Testing whether energies add for a linear rotor in an axial field

(a) A linear rotor has H = L² + V with V = 2 cos θ + 16 cos²θ, in units of its rotational constant. E₀ is its lowest energy. The ground state has no node, so work among functions of θ alone. Here ∇²ψ = ψ″ + ψ′ cot θ, with weight sin θ. With c = cos θ ∈ [−1, 1], V = 16c² + 2c. Let e₁ and e₂ be the corresponding energies with V replaced by V₁ = 2c and by V₂ = 16c². Prove or refute the claim E₀ ≥ e₁ + e₂.
(b) As in (a), with V = 10 cos θ + 16 cos²θ (which becomes 16c² + 10c) and V₁ = 10c.

Bounds are rounded outwards (lower ones down, upper ones up). Percentages and bounds on e₁ + e₂ come from the rounded numbers as printed.

(a) Adding the two Hamiltonians counts the kinetic energy twice, so the claim is not automatic. For real W(θ), integrating ‖ψ′ + Wψ‖² by parts gives H = A†A + U, with A = d/dθ + W and U = V + div W − W², where div W = W′ + W cot θ. As A†A ≥ 0, H ≥ inf U, and a number lies under U if the difference can be written with no negative term.

For V₁. Take ψ = 1 − c, so that ψ′ = sin θ. Averaging over the normalized measure, ⟨cⁿ⁺²⟩/⟨cⁿ⟩ = (n + 1)/(n + 3) and odd moments vanish, so ⟨c²⟩ = 1/3. Then
  norm = ⟨c² − 2c + 1⟩ = 1/3 + 1 = 4/3
  kinetic = ⟨−c² + 1⟩ = −1/3 + 1 = 2/3
  potential = ⟨2c³ − 4c² + 2c⟩ = −4/3
and e₁ ≤ (2/3 − 4/3)/(4/3) = −1/2 = −0.5.

For V₂. Take ψ = 1 − c², so that ψ′ = 2c sin θ. Averaging over the normalized measure, ⟨cⁿ⁺²⟩/⟨cⁿ⟩ = (n + 1)/(n + 3) and odd moments vanish, so ⟨c²⟩ = 1/3, ⟨c⁴⟩ = 1/5 and ⟨c⁶⟩ = 1/7. Then
  norm = ⟨c⁴ − 2c² + 1⟩ = 1/5 − 2/3 + 1 = 8/15
  kinetic = ⟨−4c⁴ + 4c²⟩ = −4/5 + 4/3 = 8/15
  potential = ⟨16c⁶ − 32c⁴ + 16c²⟩ = 16/7 − 32/5 + 16/3 = 128/105
and e₂ ≤ (8/15 + 128/105)/(8/15) = 23/7 < 3.286.

For V. With W = (bc + a) sin θ, U = b²c⁴ + 2abc³ + (a² − b² + 3b + 16)c² + (−2ab + 2a + 2)c − a² − b, and inf U is largest near a = −0.273 and b = −3.02. For W = (−3c − 11/40) sin θ,
  div W = −9c² − 11c/20 + 3 and W² = −9c⁴ − 33c³/20 + 14279c²/1600 + 33c/20 + 121/1600
  U = 9c⁴ + 33c³/20 − 3079c²/1600 − c/5 + 4679/1600
  U − 3499/1250 = (c − 3/10)²[9(c + 47/120)² + 49/4800] + 503c²/4800 ≥ 0
so E₀ ≥ 3499/1250 > 2.799.

So e₁ + e₂ ≤ 2.786 < 2.799 ≤ E₀, and the claim is true here. Numerically (uncertified) e₁ ≈ −0.5573, e₂ ≈ 3.1721 and E₀ ≈ 3.0950, so the sum is off by 15% of the zero-point energy (3.16).

(b) For V₁. Take ψ = 1 − 4c + 4c², so that ψ′ = (4 − 8c) sin θ. Averaging over the normalized measure, ⟨cⁿ⁺²⟩/⟨cⁿ⟩ = (n + 1)/(n + 3) and odd moments vanish, so ⟨c²⟩ = 1/3 and ⟨c⁴⟩ = 1/5. Then
  norm = ⟨16c⁴ − 32c³ + 24c² − 8c + 1⟩ = 16/5 + 8 + 1 = 61/5
  kinetic = ⟨−64c⁴ + 64c³ + 48c² − 64c + 16⟩ = −64/5 + 16 + 16 = 96/5
  potential = ⟨160c⁵ − 320c⁴ + 240c³ − 80c² + 10c⟩ = −64 − 80/3 = −272/3
and e₁ ≤ (96/5 − 272/3)/(61/5) = −1072/183 < −5.85.

For V₂. Take ψ = 1 − c², so that ψ′ = 2c sin θ. Averaging over the normalized measure, ⟨cⁿ⁺²⟩/⟨cⁿ⟩ = (n + 1)/(n + 3) and odd moments vanish, so ⟨c²⟩ = 1/3, ⟨c⁴⟩ = 1/5 and ⟨c⁶⟩ = 1/7. Then
  norm = ⟨c⁴ − 2c² + 1⟩ = 1/5 − 2/3 + 1 = 8/15
  kinetic = ⟨−4c⁴ + 4c²⟩ = −4/5 + 4/3 = 8/15
  potential = ⟨16c⁶ − 32c⁴ + 16c²⟩ = 16/7 − 32/5 + 16/3 = 128/105
and e₂ ≤ (8/15 + 128/105)/(8/15) = 23/7 < 3.29.

For V. With W = ac² sin θ, U = a²c⁶ − a²c⁴ + 4ac³ + 16c² + (10 − 2a)c, and inf U is largest near a = 2.88. For W = 2c² sin θ,
  div W = 8c³ − 4c and W² = 4c⁴ − 4c⁶
  U = 4c⁶ − 4c⁴ + 8c³ + 16c² + 6c
  U + 11/16 = 4c⁶ − 4c⁴ + 8c³ + 16c² + 6c + 11/16 = (c + 1/4)²[(c + 3/4)²[4(c − 1)² + 5/2] + (9c/2 + 233/32)] + (25/64)(c − 1/10)² ≥ 0
so E₀ ≥ −11/16 > −0.69.

So e₁ + e₂ ≤ −2.56 < −0.69 ≤ E₀, and the claim is true here. Numerically (uncertified) e₁ ≈ −6.045, e₂ ≈ 3.172 and E₀ ≈ 1.255, so the sum is off by 146% of the zero-point energy (2.82).